Exact dimer ground states of a spin-½ chain with two dimers per cell

Each cell n ∈ ℤ has spins aₙ, bₙ, cₙ and dₙ of length ½ (ħ = 1), in that order. With Tₙ = aₙ + bₙ and Uₙ = cₙ + dₙ,

H = D + λV, D = Σₙ [0.5 Tₙ² + 0.5 Uₙ²], V = Σₙ [bₙ·Tₙ₊₁ + cₙ·Tₙ + dₙ·Tₙ].

Singlets on these dimers have energy 0. Bracket the range −λ₋ ≤ λ ≤ λ₊ in which no state is lower.

Bounds are rounded outwards (lower ones down, upper ones up). Percentages come from the printed bounds.

If C is a spin, or a sum of spins, outside a dimer of total spin T, and has length at most ℓ, then −r T²/2 ≤ C·T ≤ ℓ T²/2, with r = 1 for ℓ = ½ and ℓ + 1 otherwise, the triplet being the worst case. H ≥ 0 as long as each dimer's term in D pays for its terms in λV.

For λ > 0, the terms of V, grouped by dimer, obey (bₙ₋₁ + cₙ + dₙ)·Tₙ ≥ −(5/2) Tₙ²/2, so λ₊ ≥ 2/5. H is also the sum of the translates of

0.17 T₁² + 0.33 T₂² + 0.17 U₁² + 0.33 U₂² + λ[b₁·T₂ + 0.42 c₁·T₁ + 0.58 c₂·T₂ + 0.42 d₁·T₁ + 0.58 d₂·T₂],

which on a₁…d₂ first turns negative at |λ| = 0.7963 for total spin 0, 0.8454 for 1, 1.1865 for 2 and 3.1878 for 3 (and no sooner for any other), so λ₊ ≥ 0.796.

Any state with ⟨λV⟩ < 0 wins once |λ| > ⟨D⟩/|⟨V⟩|. Trial states that gained little or nothing are left out. As a product state that repeats every cell, couple a₁ with c₁ to a singlet, so that ⟨a₁·c₁⟩ = −3/4; likewise b₁ with d₁. Per cell this has ⟨D⟩ = 3/2 and ⟨V⟩ = −3/2, so λ₊ ≤ 1. The best state of a finite run, with singlets elsewhere, gives λ₊ ≤ 0.8835 on a₁…d₂ (total spin 0) and 0.8740 on a₁…d₃ (0). The shares printed above for a₁…d₂ are rounded, so its optimized bound below is higher. Sharing each term among its copies in a cluster, equally or optimally, gives these lower bounds on λ₊:

best cluster tried of each length | equal shares | optimized | short of 0.874 by | time
a₁…b₂ | 0.7499 | 0.763 | 13% | 0.03 s
b₁…d₂ | 0.5999 | 0.7999 | 8.5% | 0.03 s
a₁…d₂ | 0.697 | 0.7999 | 8.5% | 0.05 s
b₁…b₃ | 0.467 | 0.842 | 3.7% | 0.07 s
a₁…b₃ | 0.727 | 0.848 | 3.0% | 0.2 s
b₁…d₃ | 0.666 | 0.857 | 1.9% | 0.5 s
a₁…d₃ | 0.757 | 0.857 | 1.9% | 3 s

So 0.857 ≤ λ₊ ≤ 0.874. The lower bound comes from the row b₁…d₃, and the upper from the finite run a₁…d₃, by separate certificates that are not printed.

For λ < 0, the terms of −V, grouped by dimer, obey −(bₙ₋₁ + cₙ + dₙ)·Tₙ ≥ −(3/2) Tₙ²/2, so λ₋ ≥ 2/3. H is also the sum of the translates of

0.2 T₁² + 0.3 T₂² + 0.5 U₁² + λ[b₁·T₂ + c₁·T₁ + d₁·T₁],

which on a₁…b₂ first turns negative at |λ| = 5.8871 for total spin 0, 1.4358 for 1, 1.4000 for 2 and 4/3 for 3, so λ₋ ≥ 4/3.

As a product state that repeats every cell, point a₁, b₁, c₁, d₁ up. Per cell this has ⟨D⟩ = 2 and ⟨V⟩ = 3/2, so λ₋ ≤ 4/3. So λ₋ = 4/3 exactly.